The transverse-field Ising model on a Möbius ladder with 3 rungs, at Γ = 3

With Pauli matrices on 6 sites, H = C − Γ Σ Xᵢ and C = Σ J ZᵢZⱼ over 9 bonds:
J = 1 on 1–2, 1–4, 1–6, 2–3, 2–5, 3–4, 3–6, 4–5, 5–6
Bound the lowest energy E₀.

Bounds are rounded outwards (lower ones down, upper ones up), and the values g(b) are rounded down before they are summed. Errors come from the printed bounds.

C is least, −9, in 2 configurations, such as {1,3,5} down. So −9 − 6×3 = −27 ≤ E₀ ≤ −18, the energy with every X = 1. Give each site half of its bonds' energy, of size at most ½Σ|J|. Xᵢ anticommutes with that, so E₀ ≥ −6×√(3² + 1.5²) ≥ −20.125.

No off-diagonal element is positive, so E₀ ≥ min Hψ/ψ over configurations, for any ψ > 0 (Barta). Take ψ = r^(C/2) with r = 0.852. If flipping site i raises C by 2bᵢ, then Hψ/ψ = Σ g(bᵢ) with g(b) = −b/2 − 3×0.852ᵇ, which is at least −3.356 at b = 3, −3.056 at 1, −3.022 at −1, −3.351 at −3. The worst configuration at each value of C:
C | configurations | down spins of the worst | Hψ/ψ
−9 | 2 | {1,3,5} | 6g(3) ≥ −20.136
−3 | 12 | {1,3} | 2g(3) + 3g(1) + g(−3) ≥ −19.231
−1 | 18 | {1,2,3} | 4g(1) + 2g(−1) ≥ −18.268
1 | 18 | {1,2} | 2g(1) + 4g(−1) ≥ −18.2
3 | 12 | {1} | g(3) + 3g(−1) + 2g(−3) ≥ −19.124
9 | 2 | {} | 6g(−3) ≥ −20.106
So Barta's bound is E₀ ≥ −20.136.

The eigenvector certifies −18.88170 ≤ E₀ ≤ −18.88169. It has mean X ≈ 0.94, and weight ≈ 0.16 on the 2 minima of C. Optimized Barta and Rayleigh bounds, with sizes counted after symmetry, and errors from that upper end relative to the 0.88169 that it gains below −18:
  log ψ ∝ C (1 parameter): −20.125 (141%) and −18.851 (3.5%)
  + ZᵢZⱼ at distance 2 (2 parameters): −18.985 (12%) and −18.88130 (0.044%)
  + any function of each bᵢ (3 parameters): −18.902 (2.3%) and −18.88159 (0.011%)
Minimizing ⟨H⟩ subject only to ⟨O†O⟩ ≥ 0 needs no enumeration. It gives −18.926 (5.0%; 7 moments) with O spanned by 1 and single Paulis, −18.926 (5.0%; 9 moments) with bond ZZ too and −18.88194 (0.028%; 21 moments, 0.3 s) with all bond strings.

The two simple lower bounds at other fields, each retuned:
Γ | anticommutation ≥ | r | Barta ≥ | E₀ ≤
0.25 | −9.13 | 0.44 | −9.13 | −9.06
1 | −10.82 | 0.672 | −10.83 | −10.03
10 | −60.68 | 0.9514 | −60.68 | −60.22